Glauber dynamics of the Ising model with mixed couplings in a field on the anisotropic triangular lattice

Every site of the anisotropic triangular lattice (each site has 4 slanted bonds and 2 horizontal bonds) has a spin + or −. A configuration's weight has a factor 2/3 per slanted bond with equal spins, 4/3 per horizontal bond with equal spins and 3 per +. At rate 1 each site is redrawn given the rest. Bound the generator's least nonzero decay rate Δ, for all large periodic systems whose sides are multiples of 6 cells.

All bounds and ranges are rounded outwards (lower limits down, upper ones up). The percentage width comes from the printed bounds.

Dobrushin's bound. A one-site difference between two coupled copies heals at rate 1. It spreads to a neighbour no faster than its influence, the total variation by which it changes that neighbour's law. So Δ ≥ 1 − Σ influence. Throughout, outside neighbours are treated as independent, even if shared or adjacent, which only adds cases. A site's law, as one neighbour (the partner) changes, with one row for each value of its odds:
other neighbours | odds +:− without the partner | P(+) if the partner is +, − | influence (decimals rounded up)
slanted bond (largest only):
slanted +++, horizontal ++ | 128:81 | 256/499, 64/91 | 0.1903
slanted +++, horizontal +− | 8:9 | 16/43, 4/7 | 60/301
slanted +++, horizontal −− | 1:2 | 1/4, 3/7 | 5/28
slanted ++−, horizontal ++ | 32:9 | 64/91, 16/19 | 240/1729
slanted ++−, horizontal +− | 2:1 | 4/7, 3/4 | 5/28
slanted ++−, horizontal −− | 9:8 | 3/7, 27/43 | 60/301
slanted +−−, horizontal +− | 9:2 | 3/4, 27/31 | 15/124
slanted +−−, horizontal −− | 81:32 | 27/43, 243/307 | 0.1637
horizontal bond (largest only):
slanted ++++, horizontal + | 64:81 | 256/499, 16/43 | 0.1410
slanted ++++, horizontal − | 4:9 | 16/43, 1/4 | 21/172
slanted +++−, horizontal + | 16:9 | 64/91, 4/7 | 12/91
slanted +++−, horizontal − | 1:1 | 4/7, 3/7 | 1/7
slanted ++−−, horizontal + | 4:1 | 16/19, 3/4 | 7/76
slanted ++−−, horizontal − | 9:4 | 3/4, 27/43 | 21/172
slanted +−−−, horizontal + | 9:1 | 12/13, 27/31 | 21/403
slanted +−−−, horizontal − | 81:16 | 27/31, 243/307 | 756/9517
Here 1 − (4·60/301 + 2·1/7) is about −0.083, so it fails.

Pairs. Minus the generator is a sum H of projectors hₓ = 1 − (conditional average over site x), which commute unless adjacent, so H² ≥ H + Σ{h,h′} over bonds. Also {h,h′} ≥ −c(h + h′), with c the two sites' maximal correlation given the rest. The largest distinct values:
bond | their odds without each other | joint weights | c²
slanted | 8:9, 8:9 | [[64,108], [108,81]] | 6480²/(172·189·172·189) = 3600/90601
horizontal | 1:1, 1:1 | [[4,3], [3,4]] | 7²/(7·7·7·7) = 1/49
So the largest c on each bond equals the largest influence, and this gains nothing on Dobrushin.

The coefficient of h may depend on the other sites, which h leaves alone. An exact check shows {h,h′} + ah + a′h′ ≥ 0 with these a, listed by the site's odds without its partner, for partner +, −:
slanted bond: 128:81 → 0.144, 0.272; 729:128 → 0.086, 0.253; 8:9 → 0.159, 0.235; 32:9 → 0.113, 0.256; 9:8 → 0.164, 0.241; 9:2 → 0.1, 0.245; 81:32 → 0.134, 0.256; 18:1 → 0.039, 0.112; 81:8 → 0.06, 0.171; 1:2 → 0.151, 0.191; 2:1 → 0.14, 0.268; 8:1 → 0.072, 0.182
horizontal bond: 64:81 → 0.175, 0.122; 81:16 → 0.131, 0.035; 81:4 → 0.238, −0.046; 729:64 → 0.286, −0.044; 4:9 → 0.165, 0.159; 16:9 → 0.156, 0.095; 9:4 → 0.142, 0.087; 9:1 → 0.17, −0.003; 1:1 → 0.173, 0.121; 4:1 → 0.134, 0.046
Over its bonds, a site's a add up, for example, to 4·0.144 + 2·0.175 = 0.926 amid slanted ++++, horizontal ++; 4·0.159 + 0.122 + 0.165 = 0.923 amid slanted ++++, horizontal +−; 0.272 + 3·0.113 + 2·0.156 = 0.923 amid slanted +++−, horizontal ++; 0.235 + 3·0.14 + 0.095 + 0.173 = 0.923 amid slanted +++−, horizontal +−; 2·0.1 + 2·0.268 + 0.142 + 0.046 = 0.924 amid slanted ++−−, horizontal +−; 3·0.164 + 0.191 + 2·0.121 = 0.925 amid slanted +++−, horizontal −−; 2·0.241 + 2·0.134 + 2·0.087 = 0.924 amid slanted ++−−, horizontal −−. The largest possible sum is 0.926, so Δ ≥ 0.074.

Clusters. A semidefinite program shares the products in H² among the bonds and the connected sets of k sites, so that each set's Σb{h,h′} + Σah is ≥ 0 for every boundary. Then Δ ≥ 1 − Σa, summed over the sets that contain a site.
k | shapes | boundary cases | Δ ≥ (each a constant) | Δ ≥ (each a depends on the neighbours) | unknowns in the latter | seconds
2 | 2 | 133 | fails (≈ −0.083) | 0.0789 | 44 | 0.1
3 | 4 | 2394 | fails (≈ −0.042) | 0.116 | 274 | 6
Without the positive products of non-neighbours, k = 3 gives 0.114.

Upper bound. Δ ≤ ⟨H²⟩/⟨H⟩ for any test function. Take Σεₓuₓ, with u = 1, −1 on +, − and ε changing sign across slanted bonds only. With dₓ = hₓuₓ, the ratio is 1 + 2Σ_bonds Re(ε*ε′)⟨dd′⟩/Σ_sites |ε|²⟨d²⟩. Each average lies between its extremes over all boundary conditions of a surrounding patch:
patch | ⟨d²⟩ | ⟨dd′⟩ slanted | ⟨dd′⟩ horizontal | Δ ≤
10 sites (0.04 s) | 0.468 to 0.896 | 0.069 to 0.154 | −0.12 to −0.04 | 0.603
14 sites (0.06 s) | 0.53 to 0.866 | 0.076 to 0.147 | −0.11 to −0.045 | 0.546
20 sites (0.8 s) | 0.561 to 0.834 | 0.085 to 0.134 | −0.108 to −0.055 | 0.461
Per cell, the last is 1 + (−4·0.085 − 2·0.055)/(0.834). So 0.116 ≤ Δ ≤ 0.461, a width of 75% of the upper bound.